Casimir bounds for Fe₈ as a pair of butterflies linked at the wing tips

All 8 sites are Fe³⁺ (s = 5/2). H = Σ J Sᵢ·Sⱼ over 12 bonds (model values, cm⁻¹):
J = 50 on 1–2, 5–6
J = 40 on 1–3, 1–4, 2–3, 2–4, 5–7, 5–8, 6–7, 6–8
J = 10 on 3–7, 4–8
Bound E₀, the lowest of its 1,679,616 energies, by splitting H into solvable pieces.

Bounds are rounded outwards (lower ones down, upper ones up). Gaps, the slack and its shares come from the printed numbers.

If H is a sum of pieces, E₀ is at least the sum of their lowest eigenvalues. S(A) sums the spins on the sites A, so S(A)² = Σ s(s+1) + 2Σ Sᵢ·Sⱼ. Two such spins of sizes a and b, coupled to c (written a ⊗ b → c), have S(A)·S(B) = [c(c+1) − a(a+1) − b(b+1)]/2. Images are under the 16 symmetries generated by (5 6), (3 4)(7 8), (1 2) and (1 5)(2 6)(3 7)(4 8).

Minimizing each bond, E₀ ≥ −2×50×(5/2)×(5/2 + 1) − 8×40×(5/2)×(5/2 + 1) − 2×10×(5/2)×(5/2 + 1) = −3850. That would need S₁·S(2,3,4) = −3×8.75 = −26.25, below its minimum −21.25.

A star is a site with some of its neighbours. A linear program shares the couplings among stars:
  25 S₁·S(2,3,4) ≥ −25×(5/2)×(15/2 + 1) = −531.25; likewise S₂·S(1,3,4), S₅·S(6,7,8) and S₆·S(5,7,8)
  5 S₃·S(1,2,7) ≥ −5×(5/2)×(15/2 + 1) = −106.25; likewise S₄·S(1,2,8), S₇·S(3,5,6) and S₈·S(4,5,6)
  10 S₁·S(3,4) ≥ −10×(5/2)×(5 + 1) = −150; likewise S₂·S(3,4), S₅·S(7,8) and S₆·S(7,8)
Pairs in several pieces get their full J: 2×25 = 50 on 1–2; 25 + 10 + 5 = 40 on 1–3; 2×5 = 10 on 3–7 (and pairs equivalent by symmetry). So E₀ ≥ −4×531.25 − 4×106.25 − 4×150 = −3150. No weights do better: ⟨Sᵢ·Sⱼ⟩ = −6.25 on 1–2, 3–7, 4–8, 5–6; −7.5 on 1–3, 1–4, 2–3, 2–4, 5–7, 5–8, 6–7, 6–8 obeys all such inequalities at this energy. But it makes S(1,2,3)² = 26.25 + 2×(−6.25 − 2×7.5) = −16.25, below its minimum 0.75.

Adding triangles:
  5 S₃·S(1,2,7) ≥ −5×(5/2)×(15/2 + 1) = −106.25; likewise S₄·S(1,2,8), S₇·S(3,5,6) and S₈·S(4,5,6)
  10 S₁·S(3,4) ≥ −10×(5/2)×(5 + 1) = −150; likewise S₂·S(3,4), S₅·S(7,8) and S₆·S(7,8)
  12.5 S(1,2,3)² ≥ 12.5×(1/2)×(3/2) = 9.375; likewise S(1,2,4)², S(5,6,7)² and S(5,6,8)²
Pairs in several pieces get their full J: 2×25 = 50 on 1–2; 25 + 10 + 5 = 40 on 1–3; 2×5 = 10 on 3–7 (and pairs equivalent by symmetry). Subtract the squares' s(s+1) terms, 150×8.75 = 1312.5. So E₀ ≥ −4×106.25 − 4×150 + 4×9.375 − 1312.5 = −2300. Bicliques such as S(1,2)·S(3,4) gain nothing.

S(A)², S(B)² and S(A)·S(B) commute, so mixed pieces are solvable too, bonded or not:
  35 S(1,2)·S(3,4) + 22.1 S(1,2)² is least at 4 ⊗ 5 → 1: 35×(−24) + 22.1×20 = −398 [2 images]
  −1.8 S(1,2)·S(7,8) + 1.1 S(1,2)² is least at 4 ⊗ 5 → 9: −1.8×20 + 1.1×20 = −14 [2 images]
  5 S₃·S(1,2,7) + 0.9 S(1,2,7)² is least at 5/2 ⊗ 13/2 → 4: 5×(−18.75) + 0.9×48.75 = −49.875 [4 images]
Pairs in several pieces get their full J: 44.2 + 2.2 + 2×1.8 = 50 on 1–2; 35 + 5 = 40 on 1–3; 1.8 − 1.8 = 0 on 1–7; 2×5 = 10 on 3–7 (and pairs equivalent by symmetry). Subtract the squares' s(s+1) terms, 103.6×8.75 = 906.5. So E₀ ≥ −2×398 − 2×14 − 4×49.875 − 906.5 = −1930.

Any state's mean energy bounds E₀ from above. A collinear state with 3, 4, 5, 6 down frustrates 1–2, 5–6 and gives −8×250 − 2×62.5 + 2×312.5 = −1500. In a coupled state Sᵢ acts as gᵢS(A) (projection theorem), with g = 1 at first. Joining A to B adds the energy K times the product S(A)·S(B), where K = Σ J gᵢgⱼ over the bonds between them:
  Align S(3,4) to 5: g = 1/2.
  Align S(7,8) to 5: g = 1/2.
  S₁ with S₂, 5/2 ⊗ 5/2 → 4: product (20 − 8.75 − 8.75)/2 = 1.25, K = 50, energy 62.5; g scales by 1/2 and 1/2.
  S₅ with S₆, 5/2 ⊗ 5/2 → 4: product (20 − 8.75 − 8.75)/2 = 1.25, K = 50, energy 62.5; g scales by 1/2 and 1/2.
  S(5,6) with S(7,8), 4 ⊗ 5 → 1: product (2 − 20 − 30)/2 = −24, K = 4×40×(1/2)×(1/2) = 40, energy −960; g scales by (20 − 24)/2 = −2 and 3.
  S(1,2) with S(5,6,7,8), 4 ⊗ 1 → 5: product (30 − 20 − 2)/2 = 4, K = 0, energy 0; g scales by (20 + 4)/30 = 4/5 and 1/5.
  S(1,2,5,6,7,8) with S(3,4), 5 ⊗ 5 → 0: product (0 − 30 − 30)/2 = −30, K = 4×40×(2/5)×(1/2) + 2×10×(3/10)×(1/2) = 35, energy −1050.
So E₀ ≤ 2×62.5 − 960 − 1050 = −1885, with S = 0.

method | certified E₀ | relative gap to −1897.1
12 bonds | ≥ −3850.0 | 103%
+ 32 stars | ≥ −3150.0 | 66%
+ 4 triangles | ≥ −2300.0 | 21%
+ 2 bicliques | ≥ −2300.0 | 21%
8 pieces as above | ≥ −1930.0 | 1.7%
SDP, ⟨O†O⟩ ≥ 0 for O linear in the spins (7 moments, <0.1 s) | ≥ −2170.1 | 14%
SDP, O quadratic (67 moments, <0.1 s) | ≥ −1900.3 | 0.17%
collinear | ≤ −1500.0 | 21%
coupled | ≤ −1885.0 | 0.64%
matrix-product state (25 multiplets kept, S = 0, 1 s) | ≤ −1897.1 | 0

Uncertified ⟨Sᵢ·Sⱼ⟩, averaged over images, in the matrix-product state (coupled state in brackets): 1.25 (1.25) on 1–2, −5.97 (−6.00) on 1–3, −5.59 (−4.50) on 3–7. The last split's slack, −1897.1 + 1930 = 32.9, divides among its pieces by how far their means in that state (from unrounded correlations) exceed their minima:
piece | mean | minimum | share with images
−1.8 S(1,2)·S(7,8) + 1.1 S(1,2)² | −6.3 | −14 | 47%
5 S₃·S(1,2,7) + 0.9 S(1,2,7)² | −47.63 | −49.875 | 27%
35 S(1,2)·S(3,4) + 22.1 S(1,2)² | −393.74 | −398 | 26%